Is there a gap in a qubit chain with the moves 001 ↔ 011 and 010 ↔ 110?

Each site of an infinite chain has the states |0⟩, |1⟩, and H = Σhᵢ, where hᵢ acts on 3 consecutive sites as P₁ + P₂, with orthogonal projectors on
P₁: |001⟩ − |011⟩
P₂: |010⟩ − 2|110⟩
Bound Δ, the infimum of the positive spectrum over all finite defects and domain walls between zero-energy states.

Lower bounds on the levels εₘ are rounded down.

Up to period 3, the repeating patterns on which no term acts are 0 and 1.

On 4 sites, h₁+h₂ splits the strings on which it acts into connected classes:
0001 0011 0111: [[1,−1,0], [−1,2,−1], [0,−1,1]]/2, eigenvalues 0, 1/2, 3/2
0010 0110: [[7,−9], [−9,13]]/10, characteristic polynomial 10x² − 20x + 1, eigenvalues (10 − 3√10)/10, (10 + 3√10)/10
0100 1100 (and 3 more with this spectrum): [[1,−2], [−2,4]]/5, eigenvalues 0, 1

On 5 sites, h₁+h₂+h₃ has these classes:
00001 00011 00111 01111: [[1,−1,0,0], [−1,2,−1,0], [0,−1,2,−1], [0,0,−1,1]]/2, characteristic polynomial x(x − 1)(2x² − 4x + 1), eigenvalues 0, (2 − √2)/2, 1, (2 + √2)/2
00010 00110 01010 01110 11010 11110: [[7,−9,0,0,0,0], [−9,18,0,−5,0,0], [0,0,4,−4,−4,0], [0,−5,−4,13,0,0], [0,0,−4,0,10,−4], [0,0,0,0,−4,8]]/10, characteristic polynomial 2500x⁶ − 15000x⁵ + 32125x⁴ − 30000x³ + 11585x² − 1370x + 16, eigenvalues 0.0131, 0.179, 0.597, 1.25, …
00100 01100 (and 2 more with this spectrum): [[7,−9], [−9,13]]/10, characteristic polynomial 10x² − 20x + 1, eigenvalues (10 − 3√10)/10, (10 + 3√10)/10
01000 11000 (and 2 more with this spectrum): [[1,−2], [−2,4]]/5, eigenvalues 0, 1
01001 01011 11001 11011: [[7,−5,−4,0], [−5,7,0,−4], [−4,0,13,−5], [0,−4,−5,13]]/10, eigenvalues 0, 1 (×2), 2
10001 10011 10111: [[1,−1,0], [−1,2,−1], [0,−1,1]]/2, eigenvalues 0, 1/2, 3/2

Lower bounds. Let εₘ be the least nonzero level of m consecutive terms with open ends. Terms more than 2 apart commute, so their products are ≥ 0, and ‖h‖ ≤ 1. Squaring the block and adding its translates, as Knabe did, then gives Δ ≥ (mεₘ − 2²)/(m − 2), which no length below makes positive. A semidefinite program also looks for a γ for which H² − γH splits into positive m-term pieces and positive distant products, so Δ ≥ γ.
m | largest matrix | εₘ ≥ | in the class of | unknowns in the program | γ | seconds
3 | 6 | 0.0130 | 00010 | 10 | fails (≈ −0.28) | 0.03
4 | 6 | 0.0130 | 000100 | 48 | fails (≈ −0.14) | 0.06
5 | 18 | 0.0130 | 0001000 | 152 | none | 0.1
6 | 18 | 0.0130 | 00010000 | – | not run | 0.04
7 | 54 | 0.0130 | 000100000 | – | not run | 0.07
8 | 54 | 0.0130 | 0001000000 | – | not run | 0.1
9 | 162 | 0.0130 | 00010000000 | – | not run | 0.2

Upper bounds. H maps a finite defect in such patterns only to other shapes and positions of it, and any positive level among these is at least Δ (z is the Bloch phase per step, tried at ±1). A search of hundreds of defects for low levels gave this example:
- …000 111… only hops, in steps of 1. On it 2H = 2 − z − z⁻¹. Its rank is 0 at z = 1 but 1 at z = −1. So a band rises continuously from zero, as about 0.50 times the squared change in wave number.

Hence Δ = 0, and no block of any length could give a positive bound.